Magnetization steps of spins 1 on a polyhedron of 20 triangles and 2 quadrilaterals

All 14 sites have spin s = 1. H = Σ J Sᵢ·Sⱼ over 34 bonds:
J = 1 on the path 1–2–…–14, 1–3, 1–6, 1–7, 2–4, 2–5, 2–6, 3–7, 3–9, 4–10, 4–11, 5–11, 5–14, 6–8, 7–9, 8–13, 8–14, 9–13, 10–12, 10–13, 11–14, 12–14
Bound the lowest energy E(S) of each total spin. With M the total Sᶻ, which M are provably the ground state's in H − hM?

Bounds on E(S) are rounded outwards (lower ones down, upper ones up), and the largest ε is rounded up. Gaps, steps and percentages come from the printed numbers.

The polarized state has E(14) = 34×1 = 34. A magnon Σ uᵢS⁻ᵢ lowers this by ε if εuᵢ = Σⱼ J sⱼ(uᵢ − uⱼ). Here Σⱼ J sⱼ is 4 on {1,12} and 5 on {2…11,13,14}, which leads to ε(ε − 4)(ε − 5)²(ε − 6)(ε − 7)³(ε² − 7ε + 8)(ε² − 9ε + 16)(ε² − 11ε + 26) = 0. The largest ε is the top root of ε² − 11ε + 26, just under 7.5616. With each spin split into 2s spins 1/2, magnons are bosons whose hard cores and SᶻSᶻ repulsion (J > 0) only raise the energy, so E(14 − k) ≥ 34 − 7.5616k, and ε is the saturation field.

For S = 2, split H − 2M into solvable pieces and their symmetry images, whose minima add up to a lower bound. S(A) sums the spins on the sites A, and a ⊗ b → c gives the sizes of two spins and of their sum. M′ is a piece's own M:
  0.25 S(1,2,3)² − 0.5M′ is least at spin 0: 0.25×0 − 0.5×0 = 0 [8 images]
  0.25 S(2,3,4)² − 0.25M′ is least at spin 0: 0.25×0 − 0.25×0 = 0 [8 images]
  0.25 S(2,4,5)² − 0.5M′ is least at spin 0: 0.25×0 − 0.5×0 = 0; likewise S(4,5,11)², S(7,8,9)² and S(8,9,13)²
  0.5 S(3,10)·S(4,9) − 0.5M′ is least at 2 ⊗ 2 → 0: 0.5×(−6) − 0.5×0 = −3; likewise S(5,8)·S(6,14)
Bonds in several pieces get their full J: 2×0.5 = 1 on 1–2, 1–3, 2–3, 2–4, 3–4, 4–5 (and bonds equivalent by symmetry). The pieces' fields total 4×0.5 = 2 on 1, 12; 3×0.5 + 2×0.25 = 2 on 2…11, 13, 14. Subtract the squares' s(s+1) terms, 30. The sum is −2×3 − 30 = −36, so at M = S, E(S) ≥ −36 + 2S.

A moment bound minimizes ⟨H⟩ requiring only ⟨O†O⟩ ≥ 0 for spin polynomials O of a given degree, and that S² acts as S(S+1) in the moments used. From degree 2 it also uses two facts about a sector's lowest state: ⟨[H, Sᵢ·Sⱼ×Sₖ]⟩ = 0, and ⟨[O, [H, O]]⟩ ≥ 0 for O = Σ c Sᵢ·Sⱼ. At S = 2 the sizes are 21 (<0.1 s) and 649 (1 s) moments. Certified bounds on E(S), with the pieces retuned for each S:
S | multiplets | magnons ≥ | pieces ≥ | degree 1 ≥ | degree 2 ≥ | trial ≤
13 | 13 | 26.438 | 26.000 | 13.499 | 26.165 | 26.439
12 | 91 | 18.876 | 18.000 | 6.999 | 18.963 | 19.365
11 | 441 | 11.315 | 10.500 | 0.999 | 12.359 | 12.935
10 | 1638 | 3.753 | 3.000 | −4.501 | 6.332 | 7.052
9 | 4914 | −3.808 | −3.500 | −9.501 | 0.869 | 1.761
8 | 12,285 | −11.370 | −9.000 | −14.001 | −4.034 | −3.083
7 | 26,091 | −18.932 | −14.000 | −18.001 | −8.381 | −7.466
6 | 47,619 | −26.493 | −19.000 | −21.501 | −12.163 | −11.361
5 | 75,075 | −34.055 | −23.000 | −24.501 | −15.375 | −14.402
4 | 102,102 | −41.616 | −27.000 | −27.001 | −18.031 | −17.025
3 | 118,482 | −49.178 | −29.500 | −29.001 | −20.136 | −19.037
2 | 113,841 | −56.740 | −32.000 | −30.501 | −21.690 | −20.737
1 | 83,097 | −64.301 | −34.000 | −31.501 | −22.702 | −21.558
0 | 30,537 | −71.863 | −36.000 | −32.001 | −23.176 | −22.086

Relative to the spectrum's width, about 34 + 22.086 = 56.086, the worst gaps to the trial energies are 89% for magnons (at S = 0), 25% for pieces (at S = 0), 23% for degree 1 (at S = 13) and 2.0% for degree 2 (at S = 1).

M = S is lowest wherever its trial energy − hS is below the lower bound − hS′ of every other spin S′. That proves these steps below saturation:
  M = 12 between h = 19.365 − 12.359 = 7.006 and 26.438 − 19.365 = 7.073
  M = 13 between h = 26.439 − 18.963 = 7.476 and 34 − 26.439 = 7.561
The widest of these, at 13/14 of the full M, spans 1.1% of the saturation field. The table leaves M = 0, 1, 2, 3, 4, 5, 6, 7, 8, 9, 10 and 11 undecided.